Beyond T2 with three-electron density matrices: MgNH with N–H at 2.1 Å, (6e, 7o)

The model geometry is Cs, with these bond lengths in Å: Mg–N 1.87; N–H 1.03. Angle: H–N–Mg 112°. From there N–H is set to 2.1 Å, the pieces moving rigidly. H is the Coulomb Hamiltonian of 6 electrons in the 7 natural orbitals of a ¹A′ CASSCF/cc-pVDZ solution, with 7 inner orbitals (6 a′, 1 a″) kept full. This finite model is defined by its integrals in double precision, and its lower bounds say nothing about the continuum.

Orbitals (Cs labels; main atomic weights; outer means beyond the valence shells):
1 (a″): N 2pπ
2 (a′): σ(Mg–N, N–H); N 2p 48%, Mg 3s 28%
3 (a′): σ(N–H); N 2p 47%, H 1s 32%
4 (a′): σ*(N–H); N 2p 50%, H 1s 28%
5 (a′): σ*(Mg–N, N–H); N 2p 48%, Mg 3s 24%
6 (a″): π*(Mg–N); Mg 3p 67%, N 2p 10%, non-valence 23%
7 (a′): partly outer

The determinant Φ with occupations |2220000⟩ lies at −254.2902 hartree. E is H's lowest singlet eigenvalue, in millihartree (mEh) from there, and −E will be called the correlation energy. How much of the gap that the two-electron conditions leave do the four three-electron conditions close, and which of them matter?

Energy bounds are rounded outwards (lower ones down, upper ones up). The gaps and percentages that follow come from the printed numbers, except the last sentence's shares, which are rounded to add up to 100%.

⟨H⟩ is linear in the one- and two-electron density matrices (the moments), so its minimum under conditions that every state obeys is a lower bound, here certified in interval arithmetic. The minimizing moments are called the optimum. With annihilators a, occupations n = a†a and their total N, ⟨B†B⟩ ≥ 0 for any linear combination B of monomials aa (D), a†a† (Q) or a†a (G). For aaa (T1) or a†aa (T2), the three-electron terms cancel in ⟨B†B + BB†⟩ ≥ 0. The moments are spin-invariant, and obey the sum rules ⟨X(N − 6)⟩ = ⟨XS_z⟩ = 0 for X = 1 or a†a.

Full CI (260 ¹A′ functions) gives a state Ψ with the leading weights |2220000⟩ 0.633, |2111100⟩ 0.120, |2202000⟩ 0.101, |2020200⟩ 0.061, |2002200⟩ 0.028, |1120110⟩ 0.0080. Another singlet lies only about 33 mEh higher, so an optimum may resemble a mixture of states more than Ψ. Ψ proves E ≤ −221.8695 and is numerically exact, so a lower bound's gap to that is its own slack. With two-electron moments alone:
conditions | E ≥ | gap | gap over −E | seconds
DQG | −239.30 | 17.4305 | 7.9% | 0.3
DQG+T1 | −232.50 | 10.6305 | 4.8% | 0.7
DQG+T1+T2 | −223.421 | 1.5515 | 0.70% | 3.3

T1 and T2 each ask only that a sum of two squares be positive. With three-electron moments as further unknowns, each square can be held positive alone: ⟨B†B⟩ ≥ 0 for B of type aaa (D3) and a†a†a† (Q3), which add up to T1, and a†aa (E3) and a†a†a (F3), which add up to T2. The sum rules, now also with X = a†a†aa, tie the 20 electron triples to the 15 pairs. The unknowns grow from 365 to 3,903, and the new conditions are matrices of these sizes, by spatial symmetry.
operators | a′ | a″
D3, Q3, spin 1/2 | 60 | 52
D3, Q3, spin 3/2 | 15 | 20
E3, F3, spin 1/2 | 185 | 158
E3, F3, spin 3/2 | 75 | 72

Each line below adds some of them to DQG+T1+T2. An eigenvalue is the least value of a condition's mean square over B with coefficients of norm 1, and the last column has those below −10⁻⁵ of the conditions left out, at the optimum found. That optimum is uncertified. Its three-electron moments do not enter ⟨H⟩ and need not be unique, so one violated inequality can sometimes be mended at no cost, even where the whole condition cannot.
added | E ≥ | gap over −E | share of the DQG+T1+T2 gap closed | seconds | eigenvalues
D3 and Q3 | −223.362 | 0.67% | 3.8% | 54 | E3 −0.013, F3 −0.013
E3 | −222.103 | 0.11% | 85% | 68 | D3 −0.00014, Q3 −0.0012, F3 −0.0013
F3 | −222.493 | 0.28% | 60% | 66 | D3 −0.0016, Q3 −0.00002, E3 −0.0023
E3 and F3 | −221.9932 | 0.056% | 92% | 71 | D3 −0.00008
all four | −221.9832 | 0.051% | 93% | 76 | –

With D3 and Q3, the optimum violates E3, for example on orbitals 1 [N 2pπ], 2 [σ(Mg–N, N–H)], 5 [σ*(Mg–N, N–H)] and 6 [π*(Mg–N)]. Take B₁ = a†₆↓a₆↑a₁↑ and B₂ = a†₂↓a₆↑a₅↑.
rounded mean of | Ψ | optimum
B₁†B₁ = n₁↑n₆↑(1−n₆↓) = n₁↑n₆↑ − n₁↑n₆↑n₆↓ | 0.00253 | 0.00283
B₂†B₂ = (1−n₂↓)n₅↑n₆↑ | 0.00414 | 0.00131
B₁†B₂ = −n₆↑a†₁↑a†₂↓a₆↓a₅↑ | −0.00232 | −0.00228
In the last column the cross term's size exceeds the Cauchy–Schwarz limit √(0.00283×0.00131) = 0.00193. For B = B₁ + B₂, ⟨B†B⟩ = 0.00283 + 0.00131 − 2×0.00228 = −0.00042, against 0.00203 in Ψ. T2 lets this pass, because the optimum's ⟨BB†⟩ is about 0.71, which makes up for it. Imposing this 2×2 block alone gains next to nothing.

With F3, the optimum violates E3, for example on orbitals 2 [σ(Mg–N, N–H)], 4 [σ*(N–H)], 5 [σ*(Mg–N, N–H)] and 7 [partly outer]. Take B₁ = a†₄↓a₂↓a₂↑, B₂ = a†₄↓a₅↓a₅↑ and B₃ = a†₄↓a₇↓a₇↑.
rounded mean of | Ψ | optimum
B₁†B₁ = n₂↑n₂↓(1−n₄↓) = n₂↑n₂↓ − n₂↑n₂↓n₄↓ | 0.65354 | 0.65199
B₂†B₂ = (1−n₄↓)n₅↑n₅↓ | 0.07103 | 0.07099
B₃†B₃ = (1−n₄↓)n₇↑n₇↓ | 0.00033 | 0.00028
B₁†B₂ = (1−n₄↓)a†₂↑a†₂↓a₅↓a₅↑ | −0.20142 | −0.20157
B₁†B₃ = (1−n₄↓)a†₂↑a†₂↓a₇↓a₇↑ | −0.00542 | −0.00595
B₂†B₃ = (1−n₄↓)a†₅↑a†₅↓a₇↓a₇↑ | 0.00294 | 0.00343
For B = B₁ + 4B₂ − 20B₃, the last column gives ⟨B†B⟩ = 0.65199 + 16×0.07099 + 400×0.00028 − 8×0.20157 + 40×0.00595 − 160×0.00343 = −0.02353, against 0.05706 in Ψ. T2 lets this pass, because the optimum's ⟨BB†⟩ is about 85, which makes up for it. Imposing this 3×3 block alone gains next to nothing.

The optima can be compared with Ψ. In this selection, n with no arrow counts both spins, and S is an orbital's spin.
rounded mean of | Ψ | all four | DQG+T1+T2 | DQG
n₁ | 1.948 | 1.947 | 1.939 | 1.843
n₂ | 1.658 | 1.658 | 1.658 | 1.666
n₃ | 1.574 | 1.575 | 1.575 | 1.584
n₄ | 0.420 | 0.420 | 0.422 | 0.477
n₅ | 0.342 | 0.342 | 0.343 | 0.354
n₆ | 0.050 | 0.050 | 0.052 | 0.060
n₇ | 0.009 | 0.009 | 0.010 | 0.015
a†₄↑a†₄↓a₃↓a₃↑ | −0.302 | −0.302 | −0.301 | −0.293
a†₅↑a†₅↓a₂↓a₂↑ | −0.258 | −0.258 | −0.257 | −0.267
a†₆↑a†₆↓a₁↓a₁↑ | −0.106 | −0.106 | −0.107 | −0.111
S₄·S₅ | −0.090 | −0.090 | −0.090 | −0.086
S₂·S₃ | −0.088 | −0.088 | −0.088 | −0.085

So −221.9832 ≤ E ≤ −221.8695. The three-electron conditions divide the gap by about 1.5515/0.1137 = 14, for 23 times the run time. What is left is the sum of the certificate's squares in Ψ. In the one found, before rounding, E3 holds 55%, F3 holds 37%, D3 holds 7% and the others 1%.